A Landau-level droplet of seven spin-polarized fermions at L = 71 with Coulomb repulsion: bounds from smaller clusters

Seven spin-polarized fermions in the plane are restricted to one Landau level, with orbitals of angular momentum 0, 1, 2, … and total angular momentum L = 71, which leaves 18,138 states. A pair of relative angular momentum m (odd) has the energy V_m = (2m − 1)!!/(2m)!!, which is 1/r in the lowest level, scaled. Bound the least interaction energy E.

Bounds are rounded outwards (lower ones down, upper ones up), the certificate's constant down, and the first term of each S(x) up. Gaps come from the printed numbers.

The energy is Σ V_m n_m, where n_m ≥ 0 is the mean number of pairs with that m, so conditions on the n_m bound it from below. The m of the 21 pairs sum to 7/2 times the part of L that isn't in the centre of mass, so Σ m n_m ≤ 7·71/2 = 248.5, a mean m ≤ 71/6. The optimum, on the convex hull of V_m, is n₁₁ = 12.25 and n₁₃ = 8.75, with V₁₁ ≈ 0.1682 and V₁₃ ≈ 0.1550, so E ≥ 12.25·0.1682 + 8.75·0.1550 → 3.41.

The guiding-centre structure factor at wave number √x is a mean square. Averaged over directions, that says S(x) = 3.5 exp(x/2) + Σ n_m L_m(x) ≥ 0, with Laguerre's L_m. With the first term rounded up, that optimum has S(0.3) ≈ 4.07 + 12.25·(−0.465) + 8.75·(−0.460) ≈ −5.7. Imposing it at 19 points up to x = 5 gives 3.90, at n₅ ≈ 4.39, n₇ ≈ 9.43, n₂₁ ≈ 2.29 and n₂₃ ≈ 4.89 (rounded afterwards). The rounded certificate is V_m ≥ 0.2961 − 0.0074 m + 0.11 L_m(0.3) + 0.0055 L_m(0.8) for m = 1, 3, …, 71, so E ≥ 21·0.2961 − 0.0074·248.5 − 0.11·4.07 − 0.0055·5.23 ≥ 3.90.

Clusters give another bound. Let e_k(M) be the least energy of k particles with angular momentum M. Any k of the seven have the same energy per pair as the whole, and a mean internal M ≤ 71(k − 1)/6, so the lower convex hull of e_k over all M ≤ 71 bounds that energy. Only M near the mean are listed, but the hull also takes in the others, bounded by diagonalization or by the hull for k − 1.
k = 3, mean M ≤ 71/3: for M = 19 to 28, e₃ ≥ 0.5682, 0.5597, 0.5255, 0.5255, 0.5188, 0.4912, 0.4912, 0.4858, 0.4628, 0.4628. The hull rests on M = 21 and 24, so E ≥ (21/3)·[(1/9)·0.5255 + (8/9)·0.4912] ≥ 3.46.
k = 4, mean M ≤ 71/2: for M = 31 to 40, e₄ ≥ 1.1322, 1.1183, 1.1052, 1.0617, 1.0617, 1.0502, 1.0399, 1.0028, 1.0028, 0.9933. The hull rests on M = 34 and 38, so E ≥ (21/6)·[(5/8)·1.0617 + (3/8)·1.0028] ≥ 3.63.

From above, the best single configuration, in the orbitals 0, 1, 12, 13, 14, 15, 16, has n₁, n₃, …, n₁₅ ≈ 1.54, 1.65, 3.25, 2.88, 2.68, 2.02, 0.92, 0.56 and, from all its unrounded n_m, E ≤ 4.39. Diagonalization gives 0.05, 2.86, 3.93, 2.78, 1.73, 1.21, 1.08, 1.13 and E ≤ 4.08.
bound | largest matrix | E ≥ | gap/4.08 | time
pairs | 1 | 3.41 | 16% | –
pairs and S(x) | 1 | 3.90 | 4.4% | 70 ms
k = 3 | 65 | 3.46 | 15% | 30 ms
k = 4 | 816 | 3.63 | 11% | 1 s

For L = 68 to 73, the best of these methods, rerun at each L, put E in [3.98, 4.15], [3.96, 4.10], [3.93, 4.09], [3.90, 4.08], [3.88, 4.05], [3.85, 4.01].